Is the CCSD density matrix that of any state? Hydroxyborane (H₂BOH) with O–H3 at 1.6 Å, (8e, 8o)

The model geometry is planar Cs, with these bond lengths in Å: B–O 1.35; B–H1 1.20; B–H2 1.21; O–H3 0.96. Angles: H1–B–O 117°, H2–B–O 121°, H3–O–B 114°. Dihedral: H1–B–O–H3 180°. From there O–H3 is set to 1.6 Å, the pieces moving rigidly. H is the Coulomb Hamiltonian of 8 electrons in the 8 natural orbitals of a ¹A′ CASSCF/cc-pVDZ solution, with 4 inner orbitals (4 a′) kept full. This finite model is defined by its integrals in double precision, and its lower bounds say nothing about the continuum.

Orbitals (Cs labels; main atomic weights):
1 (a′): σ(B–H1); H1 1s 43%, B 2p 29%
2 (a′): σ(B–O); O 2p 61%, B 2p 25%
3 (a″): π(B–O); O 2p 86%, B 2p 14%
4 (a′): σ(O–H3); O 2p 58%, H3 1s 38%
5 (a′): σ*(O–H3); H3 1s 59%, O 2p 35%
6 (a″): π*(B–O); B 2p 57%, O 2p 10%, non-valence 33%
7 (a′): σ*(B–O); B 2s 34%, B 2p 23%, O 2p 12%, non-valence 15%
8 (a′): σ*(B–H1); B 2p 42%, H1 1s 40%

The determinant Φ with occupations |22220000⟩ lies at −101.1806 hartree. E is H's lowest singlet eigenvalue, in millihartree (mEh) from there, and −E will be called the correlation energy. Which positivity conditions do the CCSD moments break, and does that take the CCSD energy below E?

Energy bounds are rounded outwards (lower ones down, upper ones up), and the Hartree–Fock, MP2, CCSD and CCSD(T) energies towards E. The bounds' gaps, and the percentages that follow, come from the printed numbers.

⟨H⟩ is linear in the one- and two-electron density matrices (the moments), so its minimum under conditions that every state obeys is a lower bound, here certified in interval arithmetic. The minimizing moments are called the optimum. With annihilators a, occupations n = a†a and their total N, ⟨B†B⟩ ≥ 0 for any linear combination B of monomials aa (D), a†a† (Q) or a†a (G). For aaa (T1) or a†aa (T2), the three-electron terms cancel in ⟨B†B + BB†⟩ ≥ 0. The moments are spin-invariant, and obey the sum rules ⟨X(N − 8)⟩ = ⟨XS_z⟩ = 0 for X = 1 or a†a.

Full CI (924 ¹A′ functions) gives a state Ψ with the leading weights |22220000⟩ 0.890, |22202000⟩ 0.070, |22020200⟩ 0.0065, |21120110⟩ 0.0056, |22111100⟩ 0.0054, |02220002⟩ 0.0026. Ψ proves E ≤ −150.100 and is numerically exact, so a lower bound's gap to that is its own slack. MP2, CCSD (iterated from the CISD amplitudes) and CCSD(T) are floating-point values for the same H, on the restricted Hartree–Fock solution that Φ relaxes to. Its HOMO–LUMO gap is 0.57 hartree. In mEh from Φ, it lies at −0.617, MP2 at −126.772, CCSD at −148.284 and CCSD(T) at −149.018.

The CCSD moments are symmetrized matrix elements between its left (Λ) and right states. They obey the sum rules and give its energy, but since the two states differ, squares need not be positive. Like the optima, they are uncertified. In this selection, n with no arrow counts both spins, and S is an orbital's spin.
rounded mean of | Ψ | CCSD | DQG+T1+T2 | DQG
n₁ | 1.983 | 1.983 | 1.983 | 1.978
n₂ | 1.978 | 1.979 | 1.978 | 1.975
n₃ | 1.969 | 1.970 | 1.968 | 1.961
n₄ | 1.843 | 1.848 | 1.842 | 1.835
n₅ | 0.158 | 0.153 | 0.159 | 0.170
n₆ | 0.031 | 0.029 | 0.031 | 0.037
n₇ | 0.022 | 0.022 | 0.023 | 0.025
n₈ | 0.016 | 0.016 | 0.016 | 0.019
a†₅↑a†₅↓a₄↓a₄↑ | −0.258 | −0.255 | −0.258 | −0.267
a†₆↑a†₆↓a₃↓a₃↑ | −0.086 | −0.085 | −0.087 | −0.088
a†₈↑a†₈↓a₁↓a₁↑ | −0.054 | −0.054 | −0.054 | −0.058
S₃·S₆ | −0.009 | −0.009 | −0.009 | −0.011
S₂·S₇ | −0.006 | −0.006 | −0.006 | −0.006

An eigenvalue is the least value of a condition's mean square over B with coefficients of norm 1. For the CCSD moments:
condition | eigenvalue | its operator B
D | −0.00020 | 0.66 a₆↓a₆↑ − 0.57 a₅↓a₅↑ + 0.21 a₇↓a₇↑ − 0.21 a₇↓a₅↑ + 0.21 a₇↑a₅↓ + …
Q | −0.00020 | 0.70 a†₄↑a†₄↓ − 0.52 a†₃↑a†₃↓ + 0.22 a†₁↑a†₄↓ − 0.22 a†₁↓a†₄↑ − 0.20 a†₂↑a†₂↓ + …
G | −0.00024 | 0.47 a†₃↑a₆↑ − 0.47 a†₃↓a₆↓ + 0.39 a†₄↑a₅↑ − 0.39 a†₄↓a₅↓ + 0.22 a†₂↑a₇↑ + …
T1 | above −10⁻⁵ | –
T2 | −0.00065 | 0.51 n₅↓a₄↑ + 0.45 n₅↑a₄↑ − 0.38 n₄↓a₄↑ − 0.36 a†₄↓a₅↓a₅↑ − 0.16 a†₆↑a₅↑a₃↑ + …

CCSD violates D, for example on orbitals 3 [π(B–O)], 6 [π*(B–O)] and 7 [σ*(B–O)]. Take B₁ = a₃↓a₃↑, B₂ = a₆↓a₆↑ and B₃ = a₇↓a₇↑.
rounded mean of | Ψ | CCSD
B₁†B₁ = n₃↑n₃↓ | 0.97689 | 0.97790
B₂†B₂ = n₆↑n₆↓ | 0.00787 | 0.00733
B₃†B₃ = n₇↑n₇↓ | 0.00417 | 0.00395
B₁†B₂ = a†₃↑a†₃↓a₆↓a₆↑ | −0.08579 | −0.08455
B₁†B₃ = a†₃↑a†₃↓a₇↓a₇↑ | −0.01206 | −0.01197
B₂†B₃ = a†₆↑a†₆↓a₇↓a₇↑ | 0.00174 | 0.00173
For B = B₁ + 12B₂ − 2B₃, the last column gives ⟨B†B⟩ = 0.97790 + 144×0.00733 + 4×0.00395 − 24×0.08455 + 4×0.01197 − 48×0.00173 = −0.01514, against 0.03261 in Ψ.

CCSD violates Q, for example on orbitals 4 [σ(O–H3)] and 5 [σ*(O–H3)]. Take B₁ = a†₅↑a†₅↓ and B₂ = a†₄↑a†₄↓.
rounded mean of | Ψ | CCSD
B₁†B₁ = (1−n₅↑)(1−n₅↓) = 1 − n₅↑ − n₅↓ + n₅↑n₅↓ | 0.915439 | 0.918272
B₂†B₂ = (1−n₄↑)(1−n₄↓) = 1 − n₄↑ − n₄↓ + n₄↑n₄↓ | 0.073261 | 0.070778
B₁†B₂ = a₅↓a₅↑a†₄↑a†₄↓ = a†₄↑a†₄↓a₅↓a₅↑ | −0.258251 | −0.254978
In the last column the cross term's size exceeds the Cauchy–Schwarz limit √(0.918272×0.070778) = 0.254938. For B = 5B₁ + 18B₂, ⟨B†B⟩ = 25×0.918272 + 324×0.070778 − 180×0.254978 = −0.007168, against 0.137359 in Ψ.

CCSD violates G, for example on orbitals 3 [π(B–O)], 4 [σ(O–H3)], 5 [σ*(O–H3)], 6 [π*(B–O)] and 8 [σ*(B–H1)]. Take B₁ = a†₈↑a₃↓, B₂ = a†₅↑a₃↓ and B₃ = a†₄↑a₆↓.
rounded mean of | Ψ | CCSD
B₁†B₁ = n₃↓(1−n₈↑) = n₃↓ − n₃↓n₈↑ | 0.977091 | 0.977866
B₂†B₂ = n₃↓(1−n₅↑) = n₃↓ − n₃↓n₅↑ | 0.908985 | 0.910926
B₃†B₃ = (1−n₄↑)n₆↓ = n₆↓ − n₄↑n₆↓ | 0.003457 | 0.001960
B₁†B₂ = −n₃↓a†₅↑a₈↑ | −0.000718 | −0.000383
B₁†B₃ = a†₃↓a₈↑a†₄↑a₆↓ = −a†₃↓a†₄↑a₈↑a₆↓ | 0.010398 | 0.009894
B₂†B₃ = a†₃↓a₅↑a†₄↑a₆↓ = a†₃↓a†₄↑a₆↓a₅↑ | −0.042903 | −0.041546
For B = B₁ − 4B₂ − 82B₃, the last column gives ⟨B†B⟩ = 0.977866 + 16×0.910926 + 6724×0.001960 + 8×0.000383 − 164×0.009894 − 656×0.041546 = −0.142006, against 8.921823 in Ψ.

The lower bounds L are:
conditions | L | gap over −E | seconds
DQ | −828.190 | 452% | 0.2
DQG | −161.803 | 7.8% | 0.4
DQG+T1 | −154.631 | 3.0% | 0.6
DQG+T1+T2 | −150.612 | 0.34% | 4.4
Each comes with an identity ⟨H⟩ − L = a sum of squares, which holds for any moments that obey the sum rules. Split by condition, the certificates found give, in mEh:
certificate | moments | D | Q | G | T1 | T2 | rounding | ⟨H⟩ − L
DQ | Ψ | 353.380 | 324.709 | – | – | – | 0.001 | 678.090
DQ | CCSD | 352.515 | 327.391 | – | – | – | 0.000 | 679.906
DQG | Ψ | 1.713 | 1.153 | 8.836 | – | – | 0.001 | 11.703
DQG | CCSD | 1.676 | 1.127 | 10.716 | – | – | 0.000 | 13.519
DQG+T1 | Ψ | 0.205 | 0.333 | 2.166 | 1.826 | – | 0.001 | 4.531
DQG+T1 | CCSD | 0.061 | 0.217 | 4.135 | 1.934 | – | 0.000 | 6.347
DQG+T1+T2 | Ψ | 0.003 | 0.003 | 0.221 | 0.005 | 0.280 | 0.000 | 0.512
DQG+T1+T2 | CCSD | 0.007 | 0.014 | 1.139 | 0.017 | 1.152 | −0.001 | 2.328

CCSD is at least 1.816 mEh above E (about 1.2% of −E), although no state has its moments. CCSD(T) is at least 1.082 mEh above E (about 0.72% of −E). MP2 is at least 23.328 mEh above E (about 16% of −E).